Two proposed lower bounds for masses 3/2, 1 and ∞ and charges −1, −1 and 5/4

In the 3D continuum (ħ = 1), three particles with masses 3/2, 1 and ∞ and charges −1, −1 and 5/4 have
H = p₁²/3 + p₂²/2 + 1/r₁₂ − 5/(4r₁₃) − 5/(4r₂₃).
E is the bottom of the spectrum, with particle 3 fixed.
Test these claims.
(a) In the bare ground state ⟨r₁₂⟩ = 1.4816, so Cauchy–Schwarz bounds 1/r₁₂ by 1/1.4816 times its projector, and E ≥ −125/64 + 1/1.4816.
(b) In exp(−15r₁₃/8 − 5r₂₃/4), H has a mean of −1.02312 and a variance of 0.6231. Free particles have energy 0, so by Temple's inequality E ≥ −1.02312 − 0.6231/1.02312.

Final and intermediate bounds are rounded outwards (lower ones down, upper ones up) unless marked otherwise, with their coefficients rounded in the safe direction and a claim's variance up. The gap comes from the printed bounds.

1. A trial state. Any state's mean energy bounds E from above. Put r₁₂ = x + y, r₁₃ = x + z, r₂₃ = y + z, with volume r₁₂r₁₃r₂₃ dx dy dz. For the weight exp(−αx − βy − γz), let Π = αβγ. In units of 1/Π³, the overlap (the integral of 1) is 2(α + β + γ)(αβ + αγ + βγ) − 4Π, and the integral of 1/r₁₂ is 2α²β² + (α + β + γ)Π. By parts, ψ = e^(−F) has ⟨p²⟩ = ⟨∇²F⟩/2. Take ψ = exp(r₁₂/2 − 7r₁₃/2 − 3r₂₃/2).
ψ² has (α, β, γ) = (6, 2, 10), Π = 120 and overlap 2·18·92 − 4·120 = 2832. 1/r₁₂ gives 2·12² + 2160 = 2448, 1/r₁₃ gives 2·60² + 2160 = 9360 and 1/r₂₃ gives 2·20² + 2160 = 2960.
Then p₁² gives −(1/2)·2448 + (7/2)·9360 = 31536 and p₂² gives −(1/2)·2448 + (3/2)·2960 = 3216. The kinetic energy is (1/3)·31536 + (1/2)·3216 = 12120 and the net attraction is −2448 + (5/4)·9360 + (5/4)·2960 = 12952.
Multiplying the exponents by λ gives ⟨H⟩ ≤ 4.2797λ² − 4.5734λ. At λ ≈ 0.5343, E ≤ −4.5734²/(4·4.2797) ≤ −1.221.

2. A bound that holds. Without 1/r₁₂ the ground state is exp(−15r₁₃/8 − 5r₂₃/4), at −75/64 − 25/32 = −125/64, and the next level is 75/128 higher. The bare ground state has ⟨r₁₂⟩ = 3/(15/4) + 3/(5/2) − (3·(15/8)² + 7·(15/8)·(5/4) + 3·(5/4)²)/(2·(25/8)³) = 1.4816, so by Cauchy–Schwarz 1/r₁₂ is at least 1/1.4816 times its projector. That lifts this one state and leaves the next level where it is.
E ≥ −125/64 + min(1/1.4816, 75/128) = −175/128 ≥ −1.368.

3. The claims.
(a) comes to about −1.278, which the bounds here don't decide. The argument fails. States orthogonal to the bare one get no repulsion from the projector, and start 75/128 higher, which is less than 1/1.4816 ≈ 0.6749.
(b) comes to −1.632 (rounded up). That's true, as E ≥ −1.368, but the argument fails. Temple needs the rest of the spectrum to lie above 0, but a continuum already starts at −75/64.

Result: −1.368 ≤ E ≤ −1.221. The gap is 12.0% of the trial state's total binding, 1.221.